Intermediate Hamiltonians for a Coulomb centre inside an attractive shell

In the continuum in three dimensions, H = −½∇² + V(r) in atomic units, with V(r) = −1/r − 0.3e^(−(r − 3)²). Bound the lowest level E with ℓ = 2 and with ℓ = 3, by splitting off a solvable Coulomb Hamiltonian H₀ and projecting the rest on N functions. Errors, in brackets, are relative to the binding energy.

Bounds are rounded outwards (lower ones down, upper ones up), and the Sturmians' κ and Z in the safe direction. Errors come from the printed numbers.

Write H = H₀ + W with W > 0. By Cauchy–Schwarz, W ≥ Σ|i⟩(B⁻¹)ᵢⱼ⟨j| for any N functions, where Bᵢⱼ = ⟨i|1/W|j⟩. Bazley takes H₀'s lowest eigenstates, so the levels are bounded below by those of an N×N matrix, but capped at the first level of H₀ that is left out. Ritz's upper bound uses ⟨i|W|j⟩ in place of B⁻¹. Integrals and eigenvalues are enclosed in interval arithmetic, and errors are measured from the middle of a validated node count's interval. The tables give that matrix's lowest eigenvalue, the cap, and the resulting bounds.

For ℓ = 2, −0.07720 < E < −0.07719, and the next level is between −0.03948 and −0.03947. The base potential −2/r leaves W = 1/r − 0.3e^(−(r − 3)²). H₀'s levels begin −2/9, −1/8 and −0.08, and its first two reduced radial functions are r³e^(−2r/3) and (1 − r/6)r³e^(−r/2). In the first, ⟨1/W⟩ ≈ 9.34780, whose inverse 0.106977 replaces ⟨W⟩ ≈ 0.151605. For N = 2, with normalized functions, B ≈ [[9.347802, 0.7700994], [0.7700994, 11.99092]] and B⁻¹ ≈ [[0.107546, −0.00690699], [−0.00690699, 0.0838400]].
N | matrix's lowest | cap | lower | Ritz | lower, next level
1 | −0.11525 | −1/8 | −0.1250 (62%) | −0.0706 (8.5%) | −0.1250 (217%)
2 | −0.11532 | −0.08 | −0.1154 (49%) | −0.0739 (4.3%) | −0.0800 (103%)
3 | −0.11508 | −1/18 | −0.1151 (49%) | −0.0740 (4.1%) | −0.0556 (41%)
4 | −0.11486 | −2/49 | −0.1149 (49%) | −0.0741 (4.0%) | −0.0441 (12%)
6 | −0.11456 | −2/81 | −0.1146 (48%) | −0.0741 (4.0%) | −0.0441 (12%)
The cap sets the lower bound on E at N = 1.

The deeper base −3.6/r, tuned for N = 6, has the levels −0.72, −0.405 and −0.2592. In its lowest state, ⟨1/W⟩ ≈ 1.4096446, whose inverse 0.709399 replaces ⟨W⟩ ≈ 0.878757. For N = 2, with normalized functions, B ≈ [[1.409645, −0.3419501], [−0.3419501, 2.277266]] and B⁻¹ ≈ [[0.736215, 0.110549], [0.110549, 0.455723]].
N | matrix's lowest | cap | lower | Ritz | lower, next level
1 | −0.01060 | −0.405 | −0.405 (425%) | 0.159 (306%) | −0.405 (926%)
2 | −0.07842 | −0.2592 | −0.260 (237%) | −0.0677 (12%) | −0.260 (559%)
3 | −0.08041 | −0.18 | −0.180 (133%) | −0.0710 (8.0%) | −0.180 (356%)
4 | −0.08065 | −162/1225 | −0.1323 (71%) | −0.0727 (5.8%) | −0.1323 (235%)
6 | −0.08066 | −0.08 | −0.0807 (4.5%) | −0.0731 (5.3%) | −0.0800 (103%)
The cap sets the lower bound on E at N = 1, 2, 3 and 4.

Bound Coulomb states are not complete, but the Sturmians Sₙ, which are r³ e^(−κr) times Laguerre polynomials orthonormal in the weight 1/r, are. With a base −Z/r, they make H₀ + ½κ² diagonal, with entries κ(n + 3) − Z for n = 0, 1, …. Projecting W on Sₙ/r then proves E ≥ −½κ² if that diagonal plus B⁻¹ is positive, and no omitted entry is negative. Any Z ≥ 2 keeps W positive, and Z is taken about as large as the omitted entries allow. The Ritz column uses its own κ, at which −½κ² is its result. For N = 1, κ = 0.5 and Z = 2 give the entries −0.5 and 0, and B⁻¹ ≈ 0.519360 lifts the first to 0.019. For N = 2, κ = 0.44 and Z = 2.19 give the entries −0.87, −0.43 and 0.01. Then B ≈ [[1.072873, 0.2911965], [0.2911965, 1.212221]], and the sum [[0.127086, −0.239517], [−0.239517, 0.452468]] has determinant 0.00013.
N | κ | Z | lower | Sturmian Ritz | time
1 | 0.5 | 2 | −0.1250 (62%) | −0.0623 (19%) | 90 ms
2 | 0.44 | 2.19 | −0.0968 (25%) | −0.0662 (14%) | 0.3 s
3 | 0.417 | 2.5 | −0.0870 (13%) | −0.0706 (8.5%) | 0.5 s
4 | 0.408 | 2.85 | −0.0833 (7.9%) | −0.0737 (4.5%) | 0.7 s
6 | 0.3998 | 3.5 | −0.0800 (3.6%) | −0.0744 (3.6%) | 1.0 s
From below, six Sturmians beat the best result with six bound states.

For ℓ = 3, −0.0313710 < E < −0.0313709, and the next level is between −0.020103 and −0.020102. With the base −2/r, H₀'s levels begin −1/8, −0.08 and −1/18, and its first two reduced radial functions are r⁴e^(−r/2) and (1 − r/10)r⁴e^(−2r/5). In the first, ⟨1/W⟩ ≈ 9.33629, whose inverse 0.107109 replaces ⟨W⟩ ≈ 0.118821. For N = 2, with normalized functions, B ≈ [[9.33629, −2.37064], [−2.37064, 15.9959]] and B⁻¹ ≈ [[0.111297, 0.0164946], [0.0164946, 0.0649606]].
N | matrix's lowest | cap | lower | Ritz | lower, next level
1 | −0.01789 | −0.08 | −0.0800 (155%) | −0.0061 (81%) | −0.0800 (298%)
2 | −0.030879 | −1/18 | −0.0556 (77%) | −0.0299 (4.7%) | −0.0556 (177%)
3 | −0.031558 | −2/49 | −0.0409 (30%) | −0.031353 (0.057%) | −0.0409 (103%)
4 | −0.031558 | −1/32 | −0.03156 (0.60%) | −0.031356 (0.048%) | −0.0313 (56%)
6 | −0.031558 | −0.02 | −0.03156 (0.60%) | −0.031357 (0.044%) | −0.02027 (0.83%)
The cap sets the lower bound on E at N = 1, 2 and 3.

The deeper base −2.5/r, tuned for N = 6, has the levels −25/128, −1/8 and −25/288. In its lowest state, ⟨1/W⟩ ≈ 4.99121, whose inverse 0.200352 replaces ⟨W⟩ ≈ 0.215599. For N = 2, with normalized functions, B ≈ [[4.991213, −1.265783], [−1.265783, 8.521059]] and B⁻¹ ≈ [[0.208195, 0.0309269], [0.0309269, 0.121950]].
N | matrix's lowest | cap | lower | Ritz | lower, next level
1 | 0.00504 | −1/8 | −0.1250 (298%) | 0.0203 (165%) | −0.125 (522%)
2 | −0.02702 | −25/288 | −0.0869 (177%) | −0.0246 (22%) | −0.0869 (332%)
3 | −0.031204 | −25/392 | −0.0638 (103%) | −0.03102 (1.1%) | −0.0638 (217%)
4 | −0.0313988 | −25/512 | −0.0489 (56%) | −0.031354 (0.054%) | −0.0489 (143%)
6 | −0.0314002 | −1/32 | −0.031401 (0.096%) | −0.031359 (0.038%) | −0.0313 (56%)
The cap sets the lower bound on E at N = 1, 2, 3 and 4.

With Sturmians, the entries are κ(n + 4) − Z. For N = 1, κ = 0.4 and Z = 2 give the entries −0.4 and 0, and B⁻¹ ≈ 0.927885 lifts the first to 0.53. For N = 2, κ = 0.334 and Z = 2 give the entries −0.664, −0.33 and 0.004. Then B ≈ [[1.028762, 0.05817895], [0.05817895, 1.118013]], and the sum [[0.310911, −0.0507322], [−0.0507322, 0.567084]] has determinant 0.17.
N | κ | Z | lower | Sturmian Ritz | time
1 | 0.4 | 2 | −0.0800 (155%) | −0.031327 (0.14%) | 0.2 s
2 | 0.334 | 2 | −0.0558 (78%) | −0.031330 (0.13%) | 0.3 s
3 | 0.286 | 2 | −0.0409 (30%) | −0.031332 (0.12%) | 0.5 s
4 | 0.2515 | 2.01 | −0.03163 (0.83%) | −0.031335 (0.11%) | 0.7 s
6 | 0.25064 | 2.5 | −0.031411 (0.13%) | −0.031345 (0.083%) | 1.3 s
From below, these Sturmians don't beat the best result with six bound states.